Error bounds on the quadrupole moment Θ_xx of alane

Alane, AlH₃, is trigonal planar, in the yz plane with one bond along z. It has Al–H = 1.59 Å. Ĥ is the Coulomb Hamiltonian of 6 electrons (10 more are frozen) in 7 orbitals: 3a₁′² 2e′⁴ of Hartree–Fock (RHF) in cc-pVDZ, and the 4 virtual combinations closest to the STO-3G space. Its rounded integrals define a finite-basis problem, not the continuum one. Energies are in mEh, with totals counted from E(RHF) = −243.632 Eh. The Fock levels are 3a₁′ −569 (52% on H), 2e′ −430 (70% on H), 2a₂″ 186 (100% on Al), 4a₁′ 353 (52% on Al) and 3e′ 524 (70% on Al). Percentages are uncertified weights of orbitals on sets of like atoms and, below, of vectors in excitations i → a of the RHF determinant (only the largest are listed).

ψ is the lowest of 152 ¹A₁ states (in C₂v), and A is the quadrupole moment Θ_xx, ½Σq(3x² − r²) over all charges q, about the centre of nuclear charge (in ea₀²). Operators are projected on these states. Atomic orbitals are the valence STO-3G functions, projected on the active orbitals and Löwdin-orthogonalized. Enclose ⟨A⟩ in ψ from the means E, a and standard deviations σ, Δ of Ĥ, A in trial states φ: configuration interaction truncated by excitation rank. A sharp floor under the second level may be used. Bounds are rounded outwards. Widths are taken from the printed bounds; other table entries, intermediate steps and diagnostics use unrounded values.

As an exception, ratios quoted in the text come from the printed numbers. Bounds on sin θ and the margin after ± are rounded up, and the worst-case cos θ down.

The one-electron matrix of A has the rounded eigenvalues −2.39, −0.3, 0.73 (×2), 4.99, 5.21 (×2), and the nuclei and frozen electrons add −13.54. Filling the unrounded ones from either end with 3 pairs gives A₋ = −17.5 ≤ A ≤ A₊ = 17.3. Shell by shell, RHF gives −13.542 (nuclei and frozen electrons) + 2×2.216 (3a₁′) + 4×3.598 (2e′) ≈ 5.28. The determinant's Δ² = 4×2.15² (2e′ → 3e′) + 2×2.65² (3a₁′ → 4a₁′) ≈ 5.70², and its σ² = 205² is 29% 3a₁′ 2e′ → 4a₁′ 3e′, 22% 2e′² → 3e′² and 15% 2e′² → 4a₁′². The second ¹A₁ level (82% 2e′ → 4a₁′), rounded down, is β = 487. A verified Cholesky factorization of Ĥ − β plus a rank-one term proves that only ψ lies below it (this step needs the whole matrix, and is not timed below).

Write ψ = φ cos θ + χ sin θ, with χ ⊥ φ. Any admixture of levels above β adds to the spread of φ's energy, so (Temple, Eckart) tan θ ≤ σ/(β − E), which for CISD is 42.68/(487 + 34.9): at worst, sin θ = 0.0816 and cos θ = 0.9966. If B ⪰ 0 has mean b in φ, Cauchy–Schwarz gives ⟨B⟩ ≥ ⟨ψ|B|φ⟩²/b ≥ (b cos θ − Δ sin θ)²/b for a positive bracket (Weinhold). Here a = 5.08 and Δ = 5.091. For B = A + 17.5 the bracket is 22.58×0.9966 − 5.091×0.0816 = 22.09, so ⟨A⟩ ≥ −17.5 + 22.09²/22.58 ≈ 4.1. For B = 17.3 − A the bracket is 12.22×0.9966 − 5.091×0.0816 = 11.76, so ⟨A⟩ ≤ 17.3 − 11.76²/12.22 ≈ 6.0. Without Δ, the bound a ± (A₊ − A₋) sin θ = 5.08 ± 2.84 is 3.0 times as wide.

The same steps for each trial state, with the milliseconds taken to find it, give:
φ | dimension | ms | E | σ | a | Δ | sin θ ≤ | lower | upper
RHF | 1 | <0.1 | 0.0 | 205 | 5.28 | 5.70 | 0.388 | −2.0 | 10.8
CISD | 35 | 0.3 | −34.9 | 42.7 | 5.08 | 5.09 | 0.0816 | 4.1 | 6.0
CISDT | 80 | 0.5 | −35.2 | 37.4 | 5.08 | 5.09 | 0.0715 | 4.2 | 5.9
CISDTQ | 130 | 0.9 | −35.8 | 3.99 | 5.07 | 5.06 | 0.00764 | 4.99 | 5.15
CISDTQ5 | 147 | 1 | −35.8 | 2.96 | 5.07 | 5.06 | 0.00566 | 5.01 | 5.13

The RHF value, 5.283, is first excluded by CISDTQ, and CISDTQ5 proves that correlation in this space lowers ⟨A⟩ by 0.15 to 0.28 ea₀². ⟨A⟩ is positive, as CISD is the first to prove. The width at CISDTQ5 is 57% of 0.212, the distance from RHF's 5.283 to the uncertified true 5.071.

Diagonalization (uncertified) gives E₀ = −35.79 and ⟨A⟩ = 5.071, and locates the slack. For some of the trial states, the table compares the bound on sin θ that an exact E₀ would allow with the true value, and then shows what the error χ is made of and how much it changes ⟨A⟩:
φ | E − E₀ | Eckart's √((E − E₀)/(β − E₀)) | true sin θ | χ | unsigned cosine of χ and (A − a)φ | linear term, sin 2θ ⟨χ, Aφ⟩ | ⟨A⟩ − a
CISD | 0.88 | 0.042 | 0.022 | 54% quadruples | 0.030 | −0.0066 | −0.0088
CISDT | 0.60 | 0.034 | 0.016 | 96% quadruples | 0.043 | −0.0072 | −0.0082
CISDTQ | 0.0052 | 0.0032 | 0.0013 | 59% 5-fold excitations | 0.0030 | −4.1×10⁻⁵ | −5.6×10⁻⁵
CISDTQ5 | 0.0025 | 0.0022 | 0.00084 | 99% 6-fold excitations | 0.0063 | −5.3×10⁻⁵ | −5.8×10⁻⁵

At CISDT, the bound on sin θ is 4.5 times the truth: it allows for an error only 523 above E₀, while the root-mean-square excitation is 2270. For CISDT, (A − a)φ is 96% singles and χ mainly quadruples, and taking the two as parallel overstates the linear term 23-fold.

With CISDTQ5's sin θ ≤ 0.00566, other observables are bounded too:
observable | range | RHF | a | Δ | lower | upper
occupation of 2a₂″, the number of electrons in that orbital | [0, 2] | 0 | 0.0039 | 0.0881 | 0.0029 | 0.0050
double occupancy of H, n↑n↓ in its atomic 1s orbital, averaged over the 3 such atoms | [0, 1] | 0.4081 | 0.3547 | 0.269 | 0.3516 | 0.3578

Varying Al–H, with new orbitals, CISDTQ5 gives:
Al–H | β − E | σ | sin θ ≤ | range | a | Δ | lower | upper
1.40 Å | 629 | 2.10 | 0.00335 | [−15, 15.1] | 4.852 | 4.40 | 4.822 | 4.882
1.59 Å | 523 | 2.96 | 0.00566 | [−17.5, 17.3] | 5.07 | 5.06 | 5.01 | 5.13
1.90 Å | 371 | 5.26 | 0.0142 | [−22.4, 21.3] | 5.52 | 6.09 | 5.34 | 5.70
2.10 Å | 289 | 7.43 | 0.0257 | [−26.2, 24.3] | 5.75 | 6.72 | 5.38 | 6.11
2.50 Å | 164 | 12.8 | 0.0778 | [−35.1, 31.4] | 5.9 | 7.80 | 4.4 | 7.3

So ⟨A⟩ rises at each step up to 1.90 Å.